A conformal image of the disc, of degree 13 and with twofold symmetry

The region is the image of |z| < 1 under f = z + z³/3 + z⁵/5 + z⁷/14 + z⁹/18 + z¹¹/22 + z¹³/52. Bound the lowest eigenvalue λ of the continuum −∇² with a hard wall.

Bounds are rounded outwards (lower ones down, upper ones up). Gaps and percentages come from the printed bounds.

Here f′ = 1 + z² + z⁴ + z⁶/2 + z⁸/2 + z¹⁰/2 + z¹²/4. As (1 − z²)f′ = 1 − z⁶/2 − z¹²/4 − z¹⁴/4 has a positive real part, f is close-to-convex and so one-to-one (Kaplan). Pulled back to the disc, with z = r exp(iθ), the problem is −∇²ψ = λ|f′|²ψ. The area is π(1 + 1/3 + 1/5 + 1/28 + 1/36 + 1/44 + 1/208) ≤ 1.62437π, so with j = 2.4048255…, Faber–Krahn gives λ ≥ j²/1.62437 ≥ 3.560. The trial state 1 − r² gives λ ≤ 1/(1/6 + 1/60 + 1/210 + 1/2016 + 1/3960 + 1/6864 + 1/43680) ≤ 5.291. The torsion function solves −∇²w₁ = |f′|² term by term:

source | term of w₁ | ∫source×w₁/π
1 | (1 − r²)/4 | 0.156537
r⁴ | (1 − r⁶)/36 | 0.028197
r⁸ | (1 − r¹⁰)/100 | 0.011749
r¹²/4 | (1 − r¹⁴)/784 | 0.001614
r¹⁶/4 | (1 − r¹⁸)/1296 | 0.001022
r²⁰/4 | (1 − r²²)/1936 | 0.000706
r²⁴/16 | (1 − r²⁶)/10816 | 0.000129
2r² × cos 2θ | (r² − r⁴)/6 × cos 2θ | 0.021826
2r⁶ × cos 2θ | (r² − r⁸)/30 × cos 2θ | 0.009224
r¹⁰ × cos 2θ | (r² − r¹²)/140 × cos 2θ | 0.002556
r¹⁴/2 × cos 2θ | (r² − r¹⁶)/504 × cos 2θ | 0.000814
r¹⁸/2 × cos 2θ | (r² − r²⁰)/792 × cos 2θ | 0.000564
r²²/4 × cos 2θ | (r² − r²⁴)/2288 × cos 2θ | 0.000207
2r⁴ × cos 4θ | (r⁴ − r⁶)/10 × cos 4θ | 0.005040
r⁸ × cos 4θ | (r⁴ − r¹⁰)/84 × cos 4θ | 0.001393
r¹² × cos 4θ | (r⁴ − r¹⁴)/180 × cos 4θ | 0.000885
r¹⁶/2 × cos 4θ | (r⁴ − r¹⁸)/616 × cos 4θ | 0.000307
r²⁰/4 × cos 4θ | (r⁴ − r²²)/1872 × cos 4θ | 0.000113
r⁶ × cos 6θ | (r⁶ − r⁸)/28 × cos 6θ | 0.000677
r¹⁰ × cos 6θ | (r⁶ − r¹²)/108 × cos 6θ | 0.000434
r¹⁴ × cos 6θ | (r⁶ − r¹⁶)/220 × cos 6θ | 0.000302
r¹⁸/4 × cos 6θ | (r⁶ − r²⁰)/1456 × cos 6θ | 0.000056
r⁸ × cos 8θ | (r⁸ − r¹⁰)/36 × cos 8θ | 0.000298
r¹² × cos 8θ | (r⁸ − r¹⁴)/132 × cos 8θ | 0.000206
r¹⁶/2 × cos 8θ | (r⁸ − r¹⁸)/520 × cos 8θ | 0.000076
r¹⁰ × cos 10θ | (r¹⁰ − r¹²)/44 × cos 10θ | 0.000117
r¹⁴/2 × cos 10θ | (r¹⁰ − r¹⁶)/312 × cos 10θ | 0.000043
r¹²/2 × cos 12θ | (r¹² − r¹⁴)/104 × cos 12θ | 0.000013

The last column adds up to m₁ ≤ 0.24511. The disc with the same torsional rigidity πm₁ has a lower level (Kohler-Jobin), so λ ≥ j²/√(8m₁) ≥ 4.1299. Iterate −∇²wₙ₊₁ = |f′|²wₙ exactly, with mₙ = ∫|f′|²wₙ/π and m₀ = area/π. Then wₙ has the energy m₂ₙ₋₁/m₂ₙ, an upper bound, and the variance m₂ₙ₋₂/m₂ₙ − (m₂ₙ₋₁/m₂ₙ)². From below, Payne–Rayner's (∫ψ)² ≥ (4π/λ)∫ψ² gives λ²ⁿ⁺¹ ≥ 4/m₂ₙ, and Temple can use λ₂ ≥ 7.12, twice Faber–Krahn's bound (Krahn–Szegő).

n | m₂ₙ₋₁ | m₂ₙ | variance | Payne–Rayner | Temple | upper | Temple's gap/upper | time so far
1 | 0.2451034 | 0.04880845 | 8.062 | 4.3436 | 1.179 | 5.022 | 77% | 9 ms
2 | 0.01005373 | 0.002087560 | 0.187 | 4.5340 | 4.735 | 4.817 | 1.7% | 60 ms
3 | 0.0004345700 | 9.054908×10⁻⁵ | 0.0214 | 4.6088 | 4.7900 | 4.7993 | 0.19% | 0.2 s

The best mixtures of the first two, three and four iterates put λ in [4.754, 4.805], [4.7950, 4.7966] and [4.796459, 4.796466]. Against the last upper bound, Faber–Krahn is 26% too low, and Kohler-Jobin 14%.